Casimir bounds for a Heisenberg magnet on a graph of nine sites and eleven bonds

Site i has spin sᵢ and spin vector Sᵢ (ħ = 1). Enclose the lowest eigenvalue E₀ of
  (a) H = S₁·S₂ + 2S₂·S₃ + 2S₂·S₄ + S₃·S₅ + 2S₄·S₅ + 2S₄·S₆ + S₅·S₇ + 2S₆·S₇ + S₆·S₈ + 2S₇·S₉ + S₈·S₉, with spin 2 on sites 1, 4, 5 and 9; 1 on sites 2, 3, 6 and 7; 3/2 on site 8
  (b) H = S₁·S₂ + 2S₂·S₃ + S₂·S₄ + S₃·S₅ + 2S₄·S₅ + 2S₄·S₆ + S₅·S₇ + 2S₆·S₇ + 2S₆·S₈ + 2S₇·S₉ + S₈·S₉, with spin 1 on sites 1, 4, 5 and 6; 1/2 on sites 2, 3, 7, 8 and 9
  (c) H = 2S₁·S₂ + 2S₂·S₃ + S₂·S₄ + 2S₃·S₅ + S₄·S₅ + S₄·S₆ + 2S₅·S₇ + S₆·S₇ + 2S₆·S₈ + 2S₇·S₉ + 2S₈·S₉, with all spins 3/2

Bounds are rounded outwards (lower ones down, upper ones up). Percentages come from the rounded numbers as printed.

(a) Giving each term its own lowest eigenvalue, E₀ ≥ −54. Larger blocks can do better, and the addition of angular momenta solves some of them.

If the spins of two groups of sites add up to p ≥ q, the scalar product of their spin vectors is at least −q(p + 1). Allowing stars (a site with some of its neighbours), write H as the sum of the left sides in
  S₂·(S₁ + S₃) ≥ −1·4 = −4
  S₃·(S₂ + S₅) ≥ −4
  2S₄·(S₂ + S₅ + S₆) ≥ −2·2·5 = −20
  S₇·(S₆ + S₉) ≥ −4
  S₇·(S₅ + S₆ + S₉) ≥ −1·6 = −6
  S₈·(S₆ + S₉) ≥ −(3/2)·4 = −6
The shared terms add up: 1 + 1 = 2 for S₂·S₃, S₆·S₇, S₇·S₉. So E₀ ≥ −44. Allowing bipartite blocks (two groups with every bond between them) gains nothing.

For an upper bound, take the state with
  S₃ + S₄ (spin 3) and S₂ + S₅ + S₆ (spin 4) coupled to spin 1 down, with scalar product −15 and ⟨S₂ᶻ⟩ = ⟨S₆ᶻ⟩ = −5/8, ⟨S₃ᶻ⟩ = 1/2, ⟨S₄ᶻ⟩ = 1, ⟨S₅ᶻ⟩ = −5/4
  S₉ and S₇ + S₈ (spin 5/2) coupled to spin 1/2 up, with scalar product −7 and ⟨S₇ᶻ⟩ = 7/15, ⟨S₈ᶻ⟩ = 7/10, ⟨S₉ᶻ⟩ = −2/3
  S₁ᶻ = 2
In a group of sites at its largest spin p, Sᵢ acts as sᵢ/p times the group's spin, and an inner bond gives sᵢsⱼ. The moments follow from a rule: if spins p and q are coupled to total spin S with Sᶻ = S, the first has the mean z component [S(S+1) + p(p+1) − q(q+1)]/(2S + 2). A bond between separate factors of the state gives ⟨Sᵢᶻ⟩⟨Sⱼᶻ⟩. This gives ⟨H⟩ = 2·(−5/8) + 2·(−5/4) + 2·(−5/2) − 5/2 + 2·(−5) + 2·(−5/2) + (−5/4)·(7/15) + 2·(−5/8)·(7/15) + (−5/8)·(7/10) + 2·(−14/5) − 21/5 = −9037/240 ≤ −37.6541.

Hence −44 ≤ E₀ ≤ −37.6541, a gap of 17% of the trial energy's depth below the spectrum's mean (at 0).

(b) Term by term, E₀ ≥ −79/4.

Allowing stars, write H as the sum of the left sides in
  S₆·S₈ ≥ −(1/2)·2 = −1
  S₂·(S₁ + S₃) ≥ −(1/2)·(5/2) = −5/4
  S₃·(S₂ + S₅) ≥ −5/4
  S₄·(S₅ + S₆) ≥ −1·3 = −3
  S₄·(S₂ + S₅ + S₆) ≥ −1·(7/2) = −7/2
  S₇·(S₆ + S₉) ≥ −5/4
  S₇·(S₅ + S₆ + S₉) ≥ −(1/2)·(7/2) = −7/4
  S₈·(S₆ + S₉) ≥ −5/4
Here 1 + 1 = 2 for S₆·S₈, S₂·S₃, S₄·S₅, S₄·S₆, S₆·S₇, S₇·S₉. So E₀ ≥ −57/4 = −14.25. Allowing bipartite blocks gains nothing.

For an upper bound, take the state with
  S₁ + S₃ (spin 3/2) and S₂ coupled to spin 1 up, with scalar product −5/4 and ⟨S₁ᶻ⟩ = 5/6, ⟨S₂ᶻ⟩ = −1/4, ⟨S₃ᶻ⟩ = 5/12
  S₄ + S₇ + S₈ (spin 2) and S₅ + S₆ + S₉ (spin 5/2) coupled to spin 1/2 down, with scalar product −7 and ⟨S₄ᶻ⟩ = 1/3, ⟨S₅ᶻ⟩ = ⟨S₆ᶻ⟩ = −7/15, ⟨S₇ᶻ⟩ = ⟨S₈ᶻ⟩ = 1/6, ⟨S₉ᶻ⟩ = −7/30
This gives ⟨H⟩ = −5/6 + 2·(−5/12) + (−1/4)·(1/3) + (5/12)·(−7/15) + 2·(−7/5) + 2·(−7/5) − 7/10 + 2·(−7/10) + 2·(−7/10) + 2·(−7/20) − 7/20 = −2177/180 ≤ −12.0944.

Hence −14.25 ≤ E₀ ≤ −12.0944, a gap of 18% of the trial energy's depth below the spectrum's mean (at 0). Numerically (uncertified) E₀ ≈ −13.2312, so the upper bound has 53% of the slack.

(c) Term by term, E₀ ≥ −135/2.

Allowing stars, write H as the sum of the left sides in
  S₆·S₈ ≥ −(3/2)·(5/2) = −15/4
  S₂·(S₁ + S₃) ≥ −(3/2)·4 = −6
  S₂·(S₁ + S₃ + S₄) ≥ −(3/2)·(11/2) = −33/4
  S₅·(S₃ + S₇) ≥ −6
  S₅·(S₃ + S₄ + S₇) ≥ −33/4
  S₆·(S₄ + S₇ + S₈) ≥ −33/4
  2S₉·(S₇ + S₈) ≥ −2·(3/2)·4 = −12
Here 1 + 1 = 2 for S₆·S₈, S₁·S₂, S₂·S₃, S₃·S₅, S₅·S₇. So E₀ ≥ −105/2 = −52.5. Allowing bipartite blocks gains nothing.

For an upper bound, take the state with
  S₁ + S₃ + S₄ (spin 9/2) and S₂ coupled to spin 3 down, with scalar product −33/4 and ⟨S₁ᶻ⟩ = ⟨S₃ᶻ⟩ = ⟨S₄ᶻ⟩ = −11/8, ⟨S₂ᶻ⟩ = 9/8
  S₇ + S₈ (spin 3) and S₅ + S₆ + S₉ (spin 9/2) coupled to spin 3/2 up, with scalar product −33/2 and ⟨S₅ᶻ⟩ = ⟨S₆ᶻ⟩ = ⟨S₉ᶻ⟩ = 11/10, ⟨S₇ᶻ⟩ = ⟨S₈ᶻ⟩ = −9/10
This gives ⟨H⟩ = 2·(−11/4) + 2·(−11/4) − 11/4 + 2·(−11/8)·(11/10) + (−11/8)·(11/10) + (−11/8)·(11/10) + 2·(−11/4) − 11/4 + 2·(−11/4) + 2·(−11/4) + 2·(−11/4) = −44.55.

Hence −52.5 ≤ E₀ ≤ −44.55, a gap of 18% of the trial energy's depth below the spectrum's mean (at 0).